Weighted cluster bounds for the t–J model on the square lattice with flux π at n = 1/3

Spin-½ electrons move on an infinite two-dimensional lattice with sites A and B in each cell, and the operators c are projected so that no site is doubly occupied. Each cell's bonds, with the far end's cell offset in brackets, are of two types:
  α: A–B, B–A(1,0), with t = 1
  β: A–A(0,1), with t = 1; B–B(0,1), with t = −1
Each site has four bonds.

  H = Σ_bonds [−t T_ij + J(S_i·S_j − (1/4) n_i n_j)],

with T_ij = Σ_σ (c†_iσ c_jσ + h.c.), n_i = n_i↑ + n_i↓ and S_i the spin at i. Here J = 0.4. There are n = 1/3 electrons per site, or 2/3 per cell, and e is the ground-state energy per site. How well do clusters of 2 to 10 sites bound e from below?

Bounds are rounded outwards (lower ones down, upper ones up). Unless stated otherwise, gaps and percentages come from the printed numbers.

Single bonds. Sharing each site's terms equally among its bonds writes H − μ Σ n_i, with μ = −4, as a sum of two-site operators h.
  α, 2 per cell: h = −T_12 + 0.4 S_1·S_2 − 0.1 n_1 n_2 + (n_1 + n_2). With N = 0 to 2 electrons the lowest levels are 0, 0 and 1.6.
  β, 2 per cell: the same h as α.
A cell has ⟨Σ n_i⟩ = 2/3, so e ≥ [2 × (0) + 2 × (0) − 4 × 2/3]/2 ≥ −1.3334.

Upper bounds come from trial states. Uncorrelated sites, filled at random, have energy −1/45. A Fermi sea with one fixed spin direction on each site (a net spin of 0.17 per site) gives e ≤ −0.7483. Separate strips holding 7/8 of the bonds, in matrix-product states of bond dimension 50, give e ≤ −0.6983. A gap is the distance from a lower bound to −0.7483, relative to the energy −1/45 + 0.7483 ≈ 0.7261 gained over the uncorrelated sites.

Anderson's clusters. Averaging a ground state over the lattice's symmetries keeps its energy and gives equivalent terms equal means. All sites are equivalent. Symmetries may change signs of c, so within a type a hopping on a bond of opposite t counts with a minus sign. So if a cluster operator h has the same total coefficient, for each type of term, as one cell of H − μ Σ n_i, then 2e − (2/3)μ = ⟨h⟩, which is at least the lowest level λ of h over all sectors of particle number and Sᶻ. Each bound has its own best μ, and a cluster's means refer to a mixture of the lowest states of h with the right density. The table gives the lower bound on e when each total is shared equally, and when the shares are optimized. Sites are named by position, so B10 is site B of cell (1,0).
row | sites | shape | bonds | largest sector | equal weights | optimized | gap | seconds
(a) | A00 B00 A01 | path | 1α 1β | 6 | −1.4143 | −1.3334 | 81% | <0.1
(b) | A00 B00 A01 B01 | 4-ring | 2α 2β | 12 | −0.9429 | −0.9429 | 27% | <0.1
(c) | A00 B00 B01 A10 | star | 2α 1β | 12 | −1.3152 | −1.1931 | 61% | <0.1
(d) | A00 B00 A01 B01 A02 | 4-ring, one dangling site | 2α 3β | 30 | −1.0879 | −0.9429 | 27% | 0.1
(e) | B00 A01 B01 B02 A11 | star | 2α 2β | 30 | −1.2193 | −1.1313 | 53% | <0.1
(f) | A00 B00 A01 B01 A02 B02 | two 4-rings | 3α 4β | 90 | −0.9719 | −0.9254 | 24% | 0.1
(g) | A00 B00 A01 B01 B02 A11 | 4-ring, two dangling sites | 3α 3β | 90 | −1.1381 | −0.9429 | 27% | 0.2
(h) | A00 B00 A01 B01 A02 B02 A11 | two 4-rings, one dangling site | 4α 4β | 210 | −1.0164 | −0.9181 | 23% | 0.4
(i) | A00 B00 A01 B01 A02 B02 A10 A11 | three 4-rings | 5α 5β | 560 | −0.9582 | −0.9069 | 22% | 1
(j) | B00 A01 B01 A02 B02 B03 A11 A12 | two 4-rings, two dangling sites | 4α 5β | 560 | −1.0434 | −0.9059 | 22% | 0.6
(k) | A00 B00 A01 B01 A02 B02 A10 A11 A12 | four 4-rings | 6α 6β | 1680 | −0.9342 | −0.8865 | 19% | 1
(l) | A00 B00 A01 B01 A02 B02 B03 A11 A12 | three 4-rings, one dangling site | 5α 6β | 1680 | −1.0090 | −0.8990 | 21% | 5
(m) | A00 B00 A01 B01 A02 B02 B03 A10 A11 A12 | four 4-rings, one dangling site | 6α 7β | 4200 | −0.9661 | −0.8766 | 18% | 10
(n) | B00 A01 B01 A02 B02 B03 A10 A11 B11 A12 | three 4-rings, two dangling sites | 6α 6β | 4200 | −1.0092 | −0.8942 | 20% | 29
With equal weights (d), (e), (f), (g), (h), (i), (j), (l), (m) and (n) each lose to some smaller cluster. Optimized, (f) with 6 sites beats every equal-weight row. At equal size, optimized (j) beats (i) despite having fewer bonds.

Number the sites as listed, from 1. Row (c) has bonds α 12 24, β 23. Its optimized weights, at μ = −2.15, round to
  h = −2(T_12 + T_24)/2 + 2 T_23 + 0.8(S_1·S_2 + S_2·S_4)/2 + 0.8 S_2·S_3 − 0.2(n_1 n_2 + n_2 n_4)/2 − 0.2 n_2 n_3 + 0.62(n_1 + n_4)/2 + 2.55 n_2 + 1.13 n_3.
With 0, 1, 2, … electrons the lowest levels are about 0.00, −0.953, −0.952, −0.23, 3.19. The proved minimum gives e ≥ [−0.9533 − 2.15 × 2/3]/2 ≥ −1.1934. A separate certificate, not shown, has less rounded coefficients, and its own minimum over all particle numbers gives −1.1931.

Row (d) has bonds α 12 34, β 13 24 35. Its optimized weights, at μ = −2.83, round to
  h = −T_12 − T_34 − T_13 + T_24 + 0.4 S_1·S_2 + 0.4 S_3·S_4 + 0.55 S_1·S_3 + 0.27 S_2·S_4 − 0.02 S_3·S_5 − 0.1 n_1 n_2 − 0.1 n_3 n_4 − 0.14 n_1 n_3 − 0.07 n_2 n_4 + 0.01 n_3 n_5 + 1.42 n_1 + 1.41 n_2 + 1.42 n_3 + 1.41 n_4.
The levels are about 0.000, −0.003, −0.002, 0.003, 1.82, 4.45. The proved minimum gives e ≥ [−0.0028 − 2.83 × 2/3]/2 ≥ −0.9448. A separate certificate with less rounded coefficients gives −0.9429.

Row (f) has bonds α 12 34 56, β 13 24 35 46. Its optimized weights, at μ = −2.37, round to
  h = −1.16(T_12 + T_56)/2 − 0.84 T_34 − (T_13 + T_35)/2 + (T_24 + T_46)/2 + 0.4(S_1·S_2 + S_5·S_6)/2 + 0.4 S_3·S_4 + 0.4(S_1·S_3 + S_3·S_5)/2 + 0.4(S_2·S_4 + S_4·S_6)/2 − 0.25(n_1 n_2 + n_5 n_6)/2 + 0.05 n_3 n_4 − 0.1(n_1 n_3 + n_3 n_5)/2 − 0.1(n_2 n_4 + n_4 n_6)/2 + 1.19(n_1 + n_5)/2 + 1.19(n_2 + n_6)/2 + 1.18 n_3 + 1.18 n_4.
The levels are about 0.00, −0.21, −0.272, −0.267, 0.58, 1.75, 3.62. The proved minimum gives e ≥ [−0.2720 − 2.37 × 2/3]/2 = −0.9260. A separate certificate with less rounded coefficients gives −0.9254.

Row (k) has bonds α 12 27 34 48 56 69, β 13 24 35 46 78 89. In its certificate, at μ = −2.06, h is the sum over rows of the coefficient times the average of the operators.
operators | equal share | mean at equal shares (uncertified) | optimized coefficient, rounded
T_ij on α bonds, total −2:
  T_12, T_27, T_56, T_69 | 2/3 | 0.46 | −1.02
  T_34, T_48 | 1/3 | 0.45 | −0.98
T_ij on β bonds, total −2:
  T_13, T_35, T_78, T_89 | 2/3 | 0.46 | −1.03
  −T_24, −T_46 | 1/3 | 0.45 | −0.97
S_i·S_j on α bonds, total 0.8:
  S_1·S_2, S_2·S_7, S_5·S_6, S_6·S_9 | 2/3 | −0.003 | 0.14
  S_3·S_4, S_4·S_8 | 1/3 | 0.0006 | 0.66
n_i n_j on α bonds, total −0.2:
  n_1 n_2, n_2 n_7, n_5 n_6, n_6 n_9 | 2/3 | 0.04 | −0.07
  n_3 n_4, n_4 n_8 | 1/3 | 0.13 | −0.13
S_i·S_j on β bonds, total 0.8:
  S_1·S_3, S_3·S_5, S_7·S_8, S_8·S_9 | 2/3 | −0.003 | 0.14
  S_2·S_4, S_4·S_6 | 1/3 | 0.0006 | 0.66
n_i n_j on β bonds, total −0.2:
  n_1 n_3, n_3 n_5, n_7 n_8, n_8 n_9 | 2/3 | 0.04 | −0.08
  n_2 n_4, n_4 n_6 | 1/3 | 0.13 | −0.12
n_i, total 4.12:
  n_1, n_5, n_7, n_9 | 4/9 | 0.26 | 0.92
  n_2, n_6 | 2/9 | 0.37 | 1.01
  n_3, n_8 | 2/9 | 0.37 | 1.02
  n_4 | 1/9 | 0.50 | 1.17
The levels are about 0.00, −0.19, −0.353, −0.400, −0.395, −0.17, 0.21, 0.96, 1.82, 3.12. The proved minimum gives e ≥ [−0.3997 − 2.06 × 2/3]/2 ≥ −0.8866. Keeping more decimals of the minimum gives −0.8865. Equal weights let ⟨n_4⟩ exceed ⟨n_1⟩ by 0.24, and the optimum brings both to about 0.33.

Reweighting (k) gains 0.0477, or 26% of its gap at equal weights. By the unrounded bounds of separate runs, reweighting only n_i gives 75% of that gain, only n_i n_j gives 71%, only T_ij gives 2% and only S_i·S_j gives 1%. Reweighting all but n_i gives 77%, all but n_i n_j gives over 99%, all but T_ij gives 87% and all but S_i·S_j gives 99%.

The gap 0.1382 of (k) splits among the terms of H by the difference of their uncertified means (each T as on the first bond of its type):
term | coefficient per site | mean in the bound | in the best trial state | part of the gap
T_ij on α bonds | −1 | 0.438 | 0.374 | 0.064
T_ij on β bonds | −1 | 0.438 | 0.374 | 0.064
S_i·S_j on α bonds | 0.4 | 0.001 | 0.019 | 0.007
n_i n_j on α bonds | −0.1 | 0.058 | 0.076 | −0.002
S_i·S_j on β bonds | 0.4 | 0.001 | 0.019 | 0.007
n_i n_j on β bonds | −0.1 | 0.058 | 0.076 | −0.002

Result: −0.8766 ≤ e ≤ −0.7483, a gap of 18%. The lower bound comes from row (m), by a separate certificate that is not shown.